Boundary terms in a cluster bound for the Kondo–Hubbard model on the square bilayer at n = 1

Spin-½ electrons move on an infinite two-dimensional lattice with sites A and B in each cell. Each site i also has a localized spin ½, labelled i′. Each cell's bonds, with the far end's cell offset in brackets, are of two types:
  α: A–A(1,0), B–B(1,0), A–A(0,1), B–B(0,1), with t = 1
  β (between the layers): A–B, with t = 0.5
Each site has five bonds.

  H = −Σ_bonds t T_ij + Σ_sites [(U/2) q_i² + J_K S_i·S_i′],

with T_ij = Σ_σ (c†_iσ c_jσ + h.c.), q_i = n_i − 1 and S_i the spin at i. Here U = 5 and J_K = 4. There is n = 1 electron per site, and e is the ground-state energy per site.

Take the cluster A00 B00 A01 A10, with sites numbered 1 to 4 in that order. Sites are named by position, so B10 is site B of cell (1,0). Which equalities between the means of equivalent operators raise its lower bound on e most, starting from equal weights?

Bounds are rounded outwards (lower ones down, upper ones up). Gaps and percentages come from the printed numbers.

Averaging a ground state over the lattice's symmetries keeps its energy and gives equivalent terms equal means. All sites are equivalent. So if a cluster operator h has the same total coefficient, for each type of term, as one cell of H, then 2e = ⟨h⟩, which is at least the lowest level λ of h over all sectors of particle number and Sᶻ. Particle–hole symmetry makes a chemical potential unnecessary. A cluster's means refer to the lowest state of h, or to a mixture if there are several. The cluster has the bonds α 13 14, β 12. Equal weights give
  h = −2(T_13 + T_14) − 0.5 T_12 + 2(S_1·S_1′ + S_2·S_2′ + S_3·S_3′ + S_4·S_4′) + 1.25(q_1² + q_2² + q_3² + q_4²),
and e ≥ −3.9475. The largest sector has 346 states. Some of the means that should agree are (uncertified)
  S_1·S_1′ −0.411, S_2·S_2′ −0.744, S_3·S_3′ −0.568;
  q_1² 0.270, q_2² 0.008, q_3² 0.156.

Upper bounds come from trial states. Uncorrelated sites, filled at random so as to minimize just the on-site terms, have energy −3. A Fermi sea among frozen local spins (hardly any net spin) gives e ≤ −1.5413. Separate strips holding 3/5 of the bonds, in matrix-product states of bond dimension 50, give e ≤ −3.1047. A gap is the distance from a lower bound to −3.1047, relative to the energy −3 + 3.1047 = 0.1047 gained over the uncorrelated sites.

If operators F and G are equivalent in the lattice, a multiple of F − G may be added to h, and the best one forces ⟨F⟩ = ⟨G⟩. Below, operators are averaged over the permutations generated by (3 4). We write X_ij = Σ_σ (c†_iσ c_jσ + h.c.)(n_i,−σ − ½) and S_ij = ½ c†_i σ c_j + h.c. (σ being the Pauli matrices). For the five types of operator whose means disagree most, among simple ones on up to three orbitals, imposing just the most violated relation gives
  S_1·S_1′ − S_2·S_2′, with mean 0.333: e ≥ −3.6947;
  q_1² − q_2², with mean 0.262: e ≥ −3.6677;
  q_2² S_1·S_1′ − q_1² S_2·S_2′, with mean 0.199: e ≥ −3.6497;
  q_2² S_3·S_3′ − q_3² S_2·S_2′, with mean 0.112: e ≥ −3.7812;
  q_3² S_1·S_1′ − q_1² S_3·S_3′, with mean 0.103: e ≥ −3.6801.
Each step below makes such trials and keeps the best, reoptimizing all coefficients. An arrow is a translation, and ~ another symmetry.
step | F | G | their sites | ⟨F⟩, ⟨G⟩ before | both after | lower bound | its rise as a share of the starting gap
1 | q_2² S_1·S_1′ | q_1² S_2·S_2′ | B00 A00 ~ A00 B00 | 0.0004, −0.199 | −0.096 | −3.6497 | 35%
2 | q_3² S_1·S_1′ | q_1² S_3·S_3′ | A01 A00 ~ A00 A01 | 0.003, −0.058 | −0.033 | −3.4874 | 19%
3 | S_1·S_1′ | S_2·S_2′ | A00 ~ B00 | −0.607, −0.672 | −0.645 | −3.4496 | 4.5%
4 | X_23 | X_32 | B00 A01 ~ A01 B00 | 0.136, −0.082 | 0.014 | −3.4478 | 0.2%
5 | S_2·S_2′ | S_3·S_3′ | B00 ~ A01 | −0.646, −0.661 | −0.660 | −3.4339 | 1.6%
6 | q_3² S_2·S_2′ | q_2² S_3·S_3′ | A01 B00 ~ B00 A01 | −0.038, −0.056 | −0.055 | −3.4329 | 0.1%
7 | q_1² S_1′·S_3 | q_3² S_1·S_3′ | A00 A01 ~ A01 A00 | 0.004, −0.002 | 0.001 | −3.4290 | 0.5%
8 | q_1² | q_2² | A00 ~ B00 | 0.086, 0.083 | 0.085 | −3.4283 | 0.1%
9 | S_2′·S_23 | S_3′·S_23 | B00 A01 ~ A01 B00 | 0.022, 0.003 | 0.010 | −3.4282 | 0.01%

Steps 1, 2, 4, 6, 7 and 9 bring in operators that h did not contain. Rounded to three decimals, the final certificate adds to h
  0.473(q_2² S_1·S_1′ − q_1² S_2·S_2′) + 3.374(q_3² S_1·S_1′ − q_1² S_3·S_3′) + 5.169(S_1·S_1′ − S_2·S_2′) − 0.015(X_23 − X_32) + 3.209(S_2·S_2′ − S_3·S_3′) + 0.097(q_3² S_2·S_2′ − q_2² S_3·S_3′) + 2.64(q_1² S_1′·S_3 − q_3² S_1·S_3′) + 1.004(q_1² − q_2²) + 0.032(S_2′·S_23 − S_3′·S_23).
With 0, 1, 2, … electrons the lowest levels are about 5.00, −6.49, −6.77, −6.857, −6.856, −6.857, −6.77, −6.49, 5.00. The proved minimum gives e ≥ −6.8568/2 = −3.4284. A separate certificate, not shown, has less rounded coefficients, and its own minimum over all particle numbers gives −3.4282.

Optimizing the weights of H's terms imposes 4 relations and gives −3.4388. Whole families (on any orbitals, primed or not) add to that:
family | more relations | lower bound | share of that gap closed
+ q_k² S_i·S_j | 9 | −3.4292 | 2.9%
+ S_i·S_j | 3 | −3.4338 | 1.5%
+ X_ij | 1 | −3.4385 | 0.1%
+ S_k·S_ij | 1 | −3.4386 | 0.1%
+ the families on up to two orbitals together | 4 | −3.4328 | 1.8%
+ the families on up to three orbitals together | 14 | −3.4267 | 3.6%
The single families' largest mismatches at the optimized weights are q_3² S_2·S_2′ −0.032 against q_2² S_3·S_3′ −0.052; S_2′·S_3 −0.004 against S_2·S_3′ −0.022; X_23 0.041 against X_32 −0.053; S_2′·S_23 0.090 against S_3′·S_23 −0.062.
The last row took 0.9 s from a warm start, and the nine chosen relations reach 99.7% of its gain over their starting point.

The gap 0.3220 of the best bound splits among the terms of H by the difference of their uncertified means:
term | coefficient per site | mean in the bound | in the best trial state | part of the gap
S_i·S_i′ | 4 | −0.6670 | −0.7346 | −0.270
q_i² | 2.5 | 0.0836 | 0.0192 | −0.161
T_ij on α bonds | −2 | 0.4701 | 0.0957 | 0.749
T_ij on β bonds | −0.25 | 0.1084 | 0.0917 | 0.004

Result: −3.4267 ≤ e ≤ −3.1047, a gap of 308%. The lower bound comes from adding the families on up to three orbitals together, by a separate certificate that is not shown.